The mean radius and contact density of a quark pair in the Cornell potential, for l = 0

One particle moves in the 3D continuum with H = −½∇² + V, where V = −3/(2r) + r. Its lowest state with angular momentum l = 0 is ψ, with energy E₀. Enclose the mean radius ⟨r⟩ and the contact density 2π|ψ(0)|², using trial functions that are exp(−κr) times a polynomial of n terms. Bounds are rounded outwards. Widths are taken from the printed bounds; other table entries, intermediate steps and diagnostics use unrounded values.

The bound τ is rounded up, except where it multiplies another number. The table's energies E and the margin after “within” are rounded up too.

As r is convex in 1/r, it lies above its tangent at r = 4/3, 8/3 − 16/(9r). So V ≥ 8/3 − 59/(18r), and the second l = 0 level is at least β = 8/3 − (59/18)²/8 = 3431/2592 ≈ 1.323.

Take the radial trial function φ = g = exp(−7r/4). Averages over the density g²r² are [rᵏ] = (k + 2)!/(2×(7/2)ᵏ). Hφ = hg, with h = 1/(4r) − 49/32 + r. So E = [h] = 7/16 − 49/32 + 6/7 = −53/224 ≈ −0.23661, and [h²] = 49/128 − 343/256 + 2913/1024 − 21/8 + 48/49 = 12157/50176 ≈ 0.242287, which before rounding leaves the variance σ² ≈ 0.18630. By Temple and Eckart, φ's angle to ψ has tan θ ≤ τ = σ/(β − E) = 0.43163/1.5603 ≈ 0.27664.

A small angle alone does not bound an unbounded A. But expanding ⟨ψ|A|φ⟩ about either state shows that their means differ by at most τ(Δ + Δ_ψ), where Δ and Δ_ψ are the standard deviations of A in φ and ψ. For A = r, φ has ⟨A⟩ = 6/7 ≈ 0.8571 and ⟨A²⟩ = 48/49, so Δ = 0.4949. The gap limits ψ's spread: Aψ's excited part has the energy ½⟨A′²⟩, so Δ_ψ² ≤ ⟨A′²⟩/(2(β − E)) ≤ 0.5661². So ⟨A⟩ ≤ 0.8571 + 0.2766×(0.4949 + 0.5661) ≈ 1.151. From below, A ≥ 0 is enough (Weinhold): ⟨A⟩ ≥ ⟨ψ|A|φ⟩²/0.8571 ≥ (0.8571 − 0.2766×0.4949)²/(0.8571(1 + τ²)) ≈ 0.5621.

Schwinger's identity gives 2π|ψ(0)|² = ⟨V′⟩, so take A = V′ − 1 = 3/(2r²), which lies between 0 and 3/(2r²) ≤ 12T by Hardy's inequality. For l = 0, the kinetic energy T obeys T/2 − 3/(2r) ≥ −9/4, so T ≤ 2(H + 9/4). The error δ = φ − ψ cos θ has ‖δ‖² ≤ τ²/(1 + τ²) = 0.0711 and, by Temple, ⟨δ|H − E₀|δ⟩ = E − E₀ ≤ σ²/(β − E) = 0.11941. So ⟨δ|T|δ⟩ ≤ 2(0.119 + 0.0711×2.013) < 0.526. In φ, ⟨A⟩ = 147/16 ≈ 9.188, and since √⟨A⟩ is a norm, cos θ √⟨A⟩ in ψ is within 2.52 of 3.031. That gives [1.2, 34.1] for 2π|ψ(0)|².

Each row takes the round κ with the least τ, in a range set by a numerical estimate of ⟨r⟩, with round coefficients up to n = 2 and Ritz vectors beyond, all evaluated in exact rationals. The times leave out the search:
n | κ | ms | E | σ | τ | ⟨r⟩ in φ | in ψ | ⟨V′⟩ in φ | in ψ
1 | 7/4 | 0.4 | −0.236607 | 0.432 | 0.277 | 0.8571 | [0.56, 1.16] | 10.19 | [1.2, 34.1]
2 | 5/2 | 0.4 | −0.274253 | 0.131 | 0.0823 | 0.7612 | [0.689, 0.842] | 11.35 | [7.0, 17.0]
3 | 3 | 1 | −0.276818 | 0.0341 | 0.0214 | 0.7592 | [0.741, 0.780] | 11.02 | [9.8, 12.4]
4 | 5/2 | 2 | −0.276998 | 0.0176 | 0.0110 | 0.7575 | [0.748, 0.769] | 11.03 | [10.3, 11.7]
6 | 10/3 | 3 | −0.277032 | 0.00127 | 0.000796 | 0.7573 | [0.7566, 0.7581] | 11.032 | [10.984, 11.079]
8 | 10/3 | 4 | −0.277032 | 0.000131 | 8.17×10⁻⁵ | 0.75726 | [0.75719, 0.75734] | 11.0315 | [11.0266, 11.0363]
12 | 10/3 | 7 | −0.277032 | 1.98×10⁻⁶ | 1.24×10⁻⁶ | 0.7572616 | [0.7572605, 0.7572628] | 11.03149 | [11.03141, 11.03156]

The last intervals are 0.00030% and 0.0014% of their middles wide. Finite differences (uncertified) give ⟨r⟩ = 0.7573 and 2π|ψ(0)|² = 11.03, and the rest of the spectrum from 2.01, so β keeps 70% of the gap. The worked φ's true tan θ is 0.13, against 0.28. For ⟨r⟩, the true Δ_ψ is 0.398, against the last row's bound of 0.559. The worked φ's own value at the origin would give 10.72, and its ⟨V′⟩ is 10.19.